Hydrogen in a spherical cavity with a screening cloud and a Robin wall: local-energy bounds

In atomic units, H = −½∇² − 1/r + 3 − 4r² acts in the 3D continuum region r < 0.5, with ∂ψ/∂r = −½ψ at r = 0.5. The terms after the first two are the potential of a uniform cloud of charge −1 that fills the ball. Bound E, the lowest level with ℓ = 0, from both sides. Levels are counted within that sector.

Bounds are rounded outwards (lower ones down, upper ones up). Gaps come from the printed numbers.

Put r = ½x and write the radial function as f(x). On 0 < x < 1,
  Hf = [−2x f″ − 4f′ − (2 − 3x + x³)f]/x.
The boundary condition is f′(1) = −(1/4)f(1). If f > 0 inside, E lies between the extremes of the local energy e = Hf/f (Barta). For e to stay finite, f needs f′(0) = −½f(0) (the cusp).

For f = a₀ + a₁x + a₂x² that means a₀ + 2a₁ = 0 and a₀ + 5a₁ + 9a₂ = 0, so f = 6 − 3x + x². Then e = (12 − 11x − 3x² + 3x³ − x⁴)/(6 − 3x + x²), which is least at x = 1 and greatest at x = 0, so 0 ≤ E ≤ 2.

Degree 3 allows:
  f = 40 − 20x + 11x² − 3x³,
  f′ = −20 + 22x − 9x²,
  f″ = 22 − 18x,
  x·Hf = 28x − 10x² − x³ + 11x⁴ − 11x⁵ + 3x⁶,
  e = (28 − 10x − x² + 11x³ − 11x⁴ + 3x⁵)/(40 − 20x + 11x² − 3x³).
Expand both polynomials in x^j(1 − x)^(5 − j):
j | numerator | denominator | ratio
0 | 28 | 40 | 0.7000
1 | 130 | 180 | 0.7222
2 | 239 | 331 | 0.7221
3 | 228 | 310 | 0.7355
4 | 108 | 147 | 0.7347
5 | 20 | 28 | 0.7143
The denominators are positive, so f has no other zero and e is a weighted mean of the ratios. Rows 0 and 3 prove 0.7000 ≤ E ≤ 0.7355.

Degree 7 does better:
  f = 48548 − 24274x + 13251x² − 3406x³ − 288x⁴ + 281x⁵ − 166x⁶ + 34x⁷,
  f′ = −24274 + 26502x − 10218x² − 1152x³ + 1405x⁴ − 996x⁵ + 238x⁶,
  f″ = 26502 − 20436x − 3456x² + 5620x³ − 4980x⁴ + 1428x⁵,
  x·Hf = 35180x − 17580x² + 9537x³ − 2228x⁴ − 733x⁵ + 773x⁶ − 278x⁷ − 179x⁸ + 166x⁹ − 34x¹⁰,
  e = (35180 − 17580x + 9537x² − 2228x³ − 733x⁴ + 773x⁵ − 278x⁶ − 179x⁷ + 166x⁸ − 34x⁹)/(48548 − 24274x + 13251x² − 3406x³ − 288x⁴ + 281x⁵ − 166x⁶ + 34x⁷).
Expand both polynomials in x^j(1 − x)^(9 − j):
j | numerator | denominator | ratio
0 | 35180 | 48548 | 0.7246437
1 | 299040 | 412658 | 0.7246679
2 | 1135377 | 1566787 | 0.7246531
3 | 2527411 | 3487711 | 0.7246618
4 | 3634376 | 5015251 | 0.7246648
5 | 3499563 | 4829404 | 0.7246366
6 | 2255359 | 3112431 | 0.7246294
7 | 937392 | 1293579 | 0.7246500
8 | 227772 | 314315 | 0.7246616
9 | 24624 | 33980 | 0.7246616
Rows 6 and 1, rounded outwards, prove 0.7246293 ≤ E ≤ 0.7246679. Subdivision sharpens that to 0.7246436 ≤ E ≤ 0.7246616, with e least at x = 0.

The next level in the sector is Δ ≈ 37.6 higher. Polynomials fitted to flatten e about a numerical solution's energy, checked exactly, give:
degree | lower | upper | gap/Δ | seconds
4 | 0.7234 | 0.7256 | 5.9e-5 | 0.009
6 | 0.72446 | 0.72485 | 1.0e-5 | 0.01
8 | 0.72465249 | 0.72465335 | 2.3e-8 | 0.01

At E ≈ 0.7247 the eigenfunction's series begins 1 − 0.5x + 0.273x² − 0.0701x³ − 0.00597x⁴ + 0.00587x⁵, and f/48548 begins 1 − 0.5x + 0.273x² − 0.0702x³ − 0.00593x⁴ + 0.00579x⁵. The printed f of degree 7 has ⟨r⟩ ≈ 0.3626, against 0.3626 for the eigenfunction (both uncertified). Its bounds are 4.8e-7 Δ apart, while its mean energy agrees with E to 1e-8 Δ.

Local-energy bounds on the lowest level at four values of ℓ:
ℓ | lower | upper
0 | 0.724 | 0.725
1 | 10.132 | 10.133
2 | 24.228 | 24.229
3 | 42.972 | 42.973
So E lies below every level of ℓ = 1, 2 and 3.